Bounds on the lowest ²Σ⁺ and ⁴Π levels of BBe⁶⁺ at R = 0.4 bohr

Three electrons move in the continuum around fixed nuclei: B and Be are a distance R apart, where R = 0.4. In atomic units Ĥ = h₁ + h₂ + h₃ + 1/r₁₂ + 1/r₁₃ + 1/r₂₃, with h = −∇²/2 − 5/r_B − 4/r_Be. Energies omit the nuclear repulsion, 20/0.4 = 50. The point group is C∞v, of whose rotations about the z axis only multiples of 45° are used to sort the states. In each of the sectors ²Σ⁺ (totally symmetric) and ⁴Π (transforming like x), the levels are E₀ ≤ E₁ ≤ …, with each multiplet counted once. Enclose E₀.

Bounds are rounded outwards (lower ones and ρ down, upper ones up). Percentage gaps come from the printed numbers.

The simplest bound unites the centres. With the hydrogen-like g_A = −∇²/2 − 9/r_A, h = (5/9)g_B + (4/9)g_Be, so dropping the repulsion and filling each g's shells gives at least −91.125 for doublets (1s² 2s) and −60.75 for quartets (1s 2s 2p). The states of h below −2.02 are counted by the eigenvalues above 1 of its Birman–Schwinger kernel. Expanding that in 1300 Sturmians, with a bound on the rest, shows that eigenvalue number 31 is at most 0.931, so there are only 30: 10×σ + 6×π + 3×δ + φ. Gaussian orbitals |i⟩ approximate those, and 3×σ + 2×π more allow for correlation. Bounds on their residuals prove h ≥ Σ eᵢ|i⟩⟨i| − 2.02(1 − P), where P projects on all 37. These are the main ones used below, with their radius about the centre of charge, their mean inverse distance from each kind of centre (which shows where they sit) and their e:

orbital | √⟨r²⟩ | ⟨1/r_B⟩ | ⟨1/r_Be⟩ | e
1σ | 0.322 | 4.68 | 3.52 | −23.703
2σ | 0.493 | 3.02 | 3.47 | −13.098
1π | 0.700 | 1.82 | 1.76 | −8.884
3σ | 0.958 | 1.54 | 1.37 | −7.564
4σ | 1.3 | 1.14 | 1.21 | −5.128
5σ | 1.2 | 1.10 | 1.11 | −4.714
2π | 1.2 | 1.03 | 1.03 | −4.576
1δ | 1.3 | 0.94 | 0.93 | −4.342
3π | 1.6 | 0.87 | 0.85 | −4.130
1φ | 2.1 | 0.55 | 0.55 | −2.501

Without repulsion a configuration has its bare energy, the sum of its e. Bazley's projection restores part of the repulsion: by Cauchy–Schwarz, 1/r₁₂ is at least the operator that is (Q r₁₂ Q)⁻¹ on a set Q of orbital pairs and 0 elsewhere. One use of it is to split Ĥ into pairs, as half the sum of hᵢ + hⱼ + 2/rᵢⱼ. Each term is then above −33.249 (³Σ⁺) as a triplet and −41.751 (¹Σ⁺) as a singlet. That gives (3/4)(−33.249 − 41.751) ≥ −56.250 for doublets, which have on average 3/2 pairs of each kind, and (3/2)(−33.249) ≥ −49.874 for quartets, whose three pairs are all triplets. With the three projected repulsions kept together, a state with an electron outside P is only known to lie above the other two electrons' bound plus that electron's −2.02. That is a ceiling on the bounds, at −44.517 − 2.02 = −46.537 for doublets and −34.999 − 2.02 = −37.019 for quartets. With all pairs in Q, the sectors with the lowest bounds are:

sector | lowest configuration | bare | configurations | E₀ ≥
²Σ⁺ | (1σ)² 2σ | −23.703 − 23.703 − 13.098 = −60.504 | 1933 | −53.658
²Π | (1σ)² 1π | −23.703 − 23.703 − 8.884 = −56.290 | 2816 | −50.377
²Δ | (1σ)² 1δ | −23.703 − 23.703 − 4.342 = −51.748 | 2081 | −47.231
²Φ | (1σ)² 1φ | −23.703 − 23.703 − 2.501 = −49.907 | 1402 | ceiling
⁴Π | 1σ 2σ 1π | −23.703 − 13.098 − 8.884 = −45.685 | 1313 | −41.049
⁴Σ⁺ | 1σ 2σ 3σ | −23.703 − 13.098 − 7.564 = −44.365 | 797 | −40.324
⁴Δ | 1σ 2σ 1δ | −23.703 − 13.098 − 4.342 = −41.143 | 955 | −37.742
⁴Σ⁻ | 1σ (1π)² | −23.703 − 8.884 − 8.884 = −41.471 | 667 | −37.348
⁴Φ | 1σ 2σ 1φ | −23.703 − 13.098 − 2.501 = −39.302 | 634 | ceiling

The next bare energies in ²Σ⁺ are (1σ)² 3σ at −54.970, (1σ)² 4σ at −52.534 and (1σ)² 5σ at −52.120. The next bare energies in ⁴Π are 1σ 2σ 2π at −41.377, 1σ 2σ 3π at −40.931 and 1σ 1π 3σ at −40.151. With Q limited to pairs of the lowest orbitals (20 s in all), the ceiling and the first two levels' bounds are:

orbitals | ²Σ⁺ ceiling | E₀ ≥ | E₁ ≥ | ⁴Π ceiling | E₀ ≥ | E₁ ≥
2 | −46.919 | −54.480 | −52.464 | −37.214 | −44.079 | −40.153
4 | −46.901 | −54.461 | −52.446 | −37.214 | −41.486 | −39.771
5 | −46.841 | −54.367 | −50.233 | −37.186 | −41.445 | −39.743
7 | −46.828 | −54.276 | −50.204 | −37.157 | −41.408 | −39.714
13 | −46.821 | −54.263 | −50.190 | −37.155 | −41.336 | −38.047
18 | −46.801 | −54.211 | −50.116 | −37.140 | −41.311 | −38.009
30 | −46.791 | −54.198 | −50.090 | −37.137 | −41.292 | −37.997
33 | −46.749 | −54.014 | −50.034 | −37.094 | −41.220 | −37.923
37 | −46.537 | −53.658 | −49.713 | −37.019 | −41.049 | −37.840

For a normalized ψ of K symmetrized correlated Gaussians, λ = ⟨Ĥ⟩ is an upper bound and r = (Ĥ − λ)ψ is the residual. If λ < ρ ≤ E₁, then (Ĥ − E₀)(Ĥ − ρ) ≥ 0, which gives Temple's E₀ ≥ λ − ‖r‖²/(ρ − λ). Even with half its kinetic energy, h is certified to stay above −37. So with T the electrons' kinetic energy and any s > 0, Ĥ + c ≥ (T + s)/2 for c = 111 + s/2. Dividing the product by Ĥ + c discounts the residual's short wavelengths, and gives the weighted bound E₀ ≥ λ − μ(ρ + c)/(ρ − λ) for a certified μ ≥ 2⟨r|(T + s)⁻¹|r⟩. Both norms are rounded up far enough to cover the rounding of λ.

²Σ⁺ has ρ = −49.72, s = 20 and c = 121:

K | λ | ‖r‖² | μ | Temple's bound | weighted bound | seconds
4 | −51.648 | 474 | 2.39 | −297.5 | −140.009 | 0.09
8 | −52.579 | 326 | 1.12 | −166.7 | −80.503 | 0.2
16 | −53.031 | 218 | 0.444 | −118.9 | −62.590 | 0.6
32 | −53.188 | 138 | 0.155 | −93.0 | −56.374 | 1.5
64 | −53.246 | 85.1 | 0.0414 | −77.4 | −54.083 | 5.0
128 | −53.261 | 46.3 | 0.00848 | −66.4 | −53.432 | 16
256 | −53.2638 | 19.6 | 0.00138 | −58.80 | −53.2916 | 63

In the last row ρ − λ = 3.5438, so the weighted bound subtracts 0.00138·71.28/3.5438 ≤ 0.0278.

⁴Π has ρ = −37.84, s = 20 and c = 121 (its Gaussians also reach ⁴Φ, which Bazley's bound puts above −37.019):

K | λ | ‖r‖² | μ | Temple's bound | weighted bound | seconds
4 | −39.873 | 298 | 1.49 | −186.5 | −100.822 | 0.1
8 | −40.478 | 212 | 0.711 | −120.9 | −62.892 | 0.4
16 | −40.796 | 142 | 0.254 | −88.9 | −47.942 | 1.2
32 | −40.900 | 104 | 0.0786 | −74.9 | −43.037 | 3.0
64 | −40.930 | 49.3 | 0.0206 | −56.9 | −41.485 | 9.8
128 | −40.938 | 25.6 | 0.00452 | −49.21 | −41.060 | 33
256 | −40.9396 | 13.7 | 0.00107 | −45.36 | −40.9684 | 130

In the last row ρ − λ = 3.0996, so the weighted bound subtracts 0.00107·83.16/3.0996 ≤ 0.0288.

Here are the lower bounds together. In brackets is each one's gap to the best upper bound, relative to the ionization energy (the ion's ground energy, from a separate trial function, less this level's upper bound: −44.285 + 53.263 = 8.978 for ²Σ⁺) and the mean electron repulsion (4.525 for ⁴Π).

method | ²Σ⁺ | ⁴Π
united centres | −91.125 (422%) | −60.75 (438%)
bare | −60.504 (81%) | −45.685 (105%)
pairs | −56.250 (33%) | −49.874 (197%)
Bazley, 37 orbitals | −53.658 (4.4%) | −41.049 (2.4%)
Temple | −58.80 (62%) | −45.36 (98%)
weighted | −53.2916 (0.31%) | −40.9684 (0.64%)
E₀ ∈ | [−53.2916, −53.2638] | [−40.9684, −40.9396]

⁴Π − ²Σ⁺ is in [12.2954, 12.3520], and the first row whose bound on ⁴Π proves that order is "bare". Adding 50 for the centres puts ²Σ⁺ above −3.292, at least 26.680 above separated ground-state B³⁺ + Be³⁺ (at most −(5 − 5/16)² − 8 ≤ −29.972, by a screened 1s² trial function). The lowest doublet is ²Σ⁺, as the same methods give ²Π ≥ −50.377, ²Δ ≥ −47.231 and at least −46.537 in every other sector. The lowest quartet is ⁴Π, as the same methods give ⁴Σ⁺ ≥ −40.324, ⁴Δ ≥ −37.742, ⁴Σ⁻ ≥ −37.348 and at least −37.019 in every other sector. The last trial functions have these means, which are not bounds (Σ runs over the electrons or their pairs, and equivalent centres are averaged):

state | kinetic energy | r₁₂ | Σ1/rᵢⱼ | Σ1/r_B | Σ1/r_Be
²Σ⁺ | 38.235 | 0.573 | 6.900 | 11.682 | 9.998
⁴Π | 33.296 | 0.797 | 4.525 | 9.089 | 8.329